Delsarte–Yudin bounds for 19 axes on ℝP² with the soft-core repulsion 1/(1 + (r/0.8)³)

N = 19 undirected axes in ℝ³ act as classical particles. Two at an angle θ have the distance r = sin θ. The energy E sums 1/(1 + (r/0.8)³) over all 171 pairs, and E₀ is its minimum. Particles may coincide.

Bounds, including those on the energy's second difference in N, are rounded outwards (lower ones down, upper ones up). Gaps and the slack on the trial come from the printed bounds.

Write 1/(1 + (r/0.8)³) as f(t), with t = cos²θ. The zonal polynomials of ℝP² are P₁ = (3t − 1)/2, P₂ = (35t² − 30t + 3)/8, P₃ = (231t³ − 315t² + 105t − 5)/16, P₄ = (6435t⁴ − 12012t³ + 6930t² − 1260t + 35)/128, P₅ = (46189t⁵ − 109395t⁴ + 90090t³ − 30030t² + 3465t − 63)/256, … By the addition theorem, each structure factor S_k = 1 + (2/19) Σ_pairs P_k(t) is a sum of squares. For h = Σ c_k P_k,
E = 180.5 c₀ − 9.5 h(1) + Σ_pairs (f − h) + 9.5 Σ_(k≥1) c_k S_k,
so E₀ ≥ 180.5 c₀ − 9.5 h(1) if h ≤ f and c₁, c₂, … ≥ 0. Numerically f = 0.522 + 0.433 P₁ + 0.0868 P₂ − 0.0121 P₃ − 0.0165 P₄ − 0.00774 P₅ − 0.00280 P₆ + … The negative P₃ term rules out h = f.

Linear programs find h, and interval arithmetic proves h ≤ f. The dual optimum (uncertified) gives a particle w partners at each contact point t, and its first negative S_k shows the least degree worth trying next.
degree | t (w) with w ≥ 0.01 | f(t) | lower bound | next S_k ≤ −0.002 (k ≤ 30) | seconds
1 | 0.296 (18) | 0.464 | 79.42 | S₂ = −5.3 | 0.03
2 | 0 (2.5), 0.249 (13.5), 1 (2) | 0.339, 0.44, 1 | 83.306 | S₅ = −0.19 | 0.03
5 | 0 (2.3), 0.245 (13.7), 1 (2) | 0.339, 0.438, 1 | 83.306 | – | 0.06

The best of 300 descents puts the particles on 7 sites, to within r = 0.02: 6 sites holding 3 and 1 site holding 1. Pairs of sites lie at t = 0.048 (×3), 0.100 (×3), 0.184 (×3), 0.240 (×6), 0.247 (×3), 0.545 (×3). Its S_k start 9×10⁻⁷, 0.022, 6.8, 0.84, 2.6, 4.7. Its verified energy gives 83.306 ≤ E₀ ≤ 83.430. Random positions average 89.238, so the correlation energy (the amount that the upper bound saves) is 5.808. Relative to the correlation energy, the gap is 69% at degree 1, 2.1% at 2 and 2.1% at 5.

A short certificate is exactly
h = 0.51414 + 0.4088 P₁ + 0.077 P₂,
with h ≤ f proved on 16 subintervals. It has h(1) = 0.99994 against f(1) = 1, so E₀ ≥ 83.302. Its slack on the trial is 0.128. From unrounded values, S₂ supplies 12.9% of that. The table shares out the rest, assigning the trial's pairs to the nearest local minimum of f − h.
t | P₁, P₂ | f | h | pairs | share of slack
0 | −0.5, 0.375 | 0.33862 | 0.33862 | 36 | 12.0%
0.249 | −0.127, −0.287 | 0.44031 | 0.44029 | 117 | 74.2%
1 | 1, 1 | 1.00000 | 0.99994 | 18 | 0.9%

The same h gives E₀ ≥ 0.25707N² − 0.49997N for every N.
N | lower | trial's sites × occupancy | upper
17 | 65.793 | 3×3 + 4×2 | 65.961
18 | 74.2912 | 6×3 | 74.3077
19 | 83.302 | 6×3 + 1×1 | 83.430
20 | 92.828 | 6×3 + 1×2 | 92.962
21 | 102.868 | 7×3 | 102.970
With the best bounds for 19, this puts E₀(20) − 2E₀(19) + E₀(18) between 0.25 and 0.66.

Must particles come close? If all pairs have r ≥ r₀, h ≤ f is only needed there, and degree 30 gives E ≥ 83.314 for r₀ = 0.02, E ≥ 83.350 for r₀ = 0.05 and E ≥ 83.468 for r₀ = 0.1. The last exceeds the upper bound, so every ground state has a pair with r < 0.1.